One electron on the bare nuclei of boric acid

The 7 nuclei of H₃BO₃ are fixed by this idealized Z-matrix, in bohr and degrees:
O1
B2 O1 2.75
O3 B2 2.75 O1 120
O4 B2 2.75 O1 120 O3 180
H5 O1 1.85 B2 105 O3 −90
H6 O3 1.85 B2 105 O1 90
H7 O4 1.85 B2 105 O1 −90
One nonrelativistic electron in ℝ³ has H = −½Δ − Σ Zᵢ/rᵢ in atomic units. We enclose the deepest levels of this ion, H₃BO₃³¹⁺.

Bounds are rounded outwards (lower ones down, upper ones up). Percentages come from the printed numbers.

Near a nucleus Z, the other 6 attract by Φ + U₁ + U₂ + …, where the multipole Uₗ has the angular mean square (Mₗrˡ)²/(2l+1), so M₁ is the field. Its 1s level should be near e = −Z²/2 − Φ. Distances are shown rounded, but all sums use them unrounded.
O1, O3 and O4: Φ = 5/2.75 + 2×8/4.76 + 1/1.85 + 2×1/5.48 ≈ 6.083, so e ≈ −38.083. The fields at O1, 0.66 from B2, 0.35 from O3, 0.35 from O4, 0.29 from H5 and 2 more, combine to M₁ = 1.29; M₂ = 0.298 and M₃ = 0.154.
B2: Φ = 3×8/2.75 + 3×1/3.69 ≈ 9.540, so e ≈ −22.040. The fields, 1.1 from O1, 1.1 from O3, 1.1 from O4, 0.073 from H5 and 2 more, combine to M₁ = 0.107; M₂ = 0.586 and M₃ = 0.340.

Cutting space into disjoint balls and their exterior, with Neumann conditions, lowers every level. For a nucleus alone in a ball of radius d, the slopes of hydrogen's regular s and p solutions at Zd give floors, in units of Z²: O (d = 1.1) has its first two levels above −0.501×64 and −0.151×64; B (d = 0.8) has its first two levels above −0.53×25 and −0.205×25; H (d = 0.5) has no level under −3.056. In B2's ball the others attract by at most Σ Z/(distance − 0.8) ≈ 3×8/1.95 + 3×1/2.89, which rounds up to 13.4. The exterior's potential is harmonic, so it is lowest on some ball's surface. For each ball, here are that attraction, the floors under its first two levels, and the floor under the potential on its surface.
ball | others | first | second | surface
O1, O3, O4 | 9.2 | −41.3 | −18.9 | −16.5
B2 | 13.4 | −26.7 | −18.6 | −19.7
H5 (the worst H) | 11.1 | −14.2 | – | −13.1
So at most 4 levels lie under ρ = −19.7, set by B2's surface, and the ground energy is at least −41.3, against −512 for the united atom.

With that count, Temple's lower bound lies about σ²/(−19.7 − e) under the energy of a trial function with variance σ². A plain 1s has σ² ≈ M₁²/Z² + 9M₂²/2Z⁴ + 45M₃²/Z⁶. The factor 1 + Σ Uₗ(1/(lZ²) + r/((l+1)Z)), over l ≤ L, cancels those multipoles and gains about 9M₁²/4Z⁴ + 15M₂²/2Z⁶ + 525M₃²/8Z⁸.
O1, O3 and O4: σ² ≈ 1.29²/64 + 0.298²/910 + 0.154²/5825 ≈ 0.026, and with every remainder bounded it is at most 0.026, costing 0.026/18.4 = 0.0014. Polarizing gains 0.00091 + 2.5×10⁻⁶ + 9.3×10⁻⁸, and leaves σ² ≤ 0.00014, 1.2×10⁻⁵, 7.0×10⁻⁶ for L = 1, 2, 3.
B2: σ² ≈ 0.107²/25 + 0.586²/139 + 0.340²/347 ≈ 0.0033, and with every remainder bounded it is at most 0.0036, costing 0.0036/2.34 = 0.0015. Polarizing gains 4.1×10⁻⁵ + 0.00016 + 1.9×10⁻⁵, and leaves σ² ≤ 0.0031, 0.00048, 6.2×10⁻⁵ for L = 1, 2, 3.

Lehmann's method treats the 4 functions together: if (H−λ)(H−ρ) is negative on the span of m of them, m levels lie between λ and ρ. Terms between sites are bounded by Cauchy–Schwarz. This and Ritz's upper bounds take 0.4 s of interval arithmetic. The table has each level's enclosure without polarization, its widths before rounding as L grows, and the best enclosure.
level | near | L=0 | widths at L=1, 2, 3 | best | width/Φ
1 | O1/O3/O4 | [−38.0841, −38.0826] | 7×10⁻⁶, 6×10⁻⁷, 3×10⁻⁷ | [−38.0835458, −38.0835454] | 7×10⁻⁶%
2 | O1/O3/O4 | [−38.0841, −38.0826] | 7×10⁻⁶, 6×10⁻⁷, 3×10⁻⁷ | [−38.0835458, −38.0835454] | 7×10⁻⁶%
3 | O1/O3/O4 | [−38.0841, −38.0826] | 7×10⁻⁶, 6×10⁻⁷, 3×10⁻⁷ | [−38.0835458, −38.0835454] | 7×10⁻⁶%
4 | B2 | [−22.0418, −22.0402] | 0.001, 0.0002, 3×10⁻⁵ | [−22.04047, −22.04043] | 0.0004%

O3 and O4, 4.76 apart, have an element of H − e of at most 3×10⁻⁹ between their functions. Levels 2 and 3 aren't resolved, and differ by at most 4.0×10⁻⁷. To more digits B2's e is in [−22.0402097, −22.0402096], so level 4 lies between 0.000220 and 0.000261 below it. The balls' −41.3 was 8.4% too low.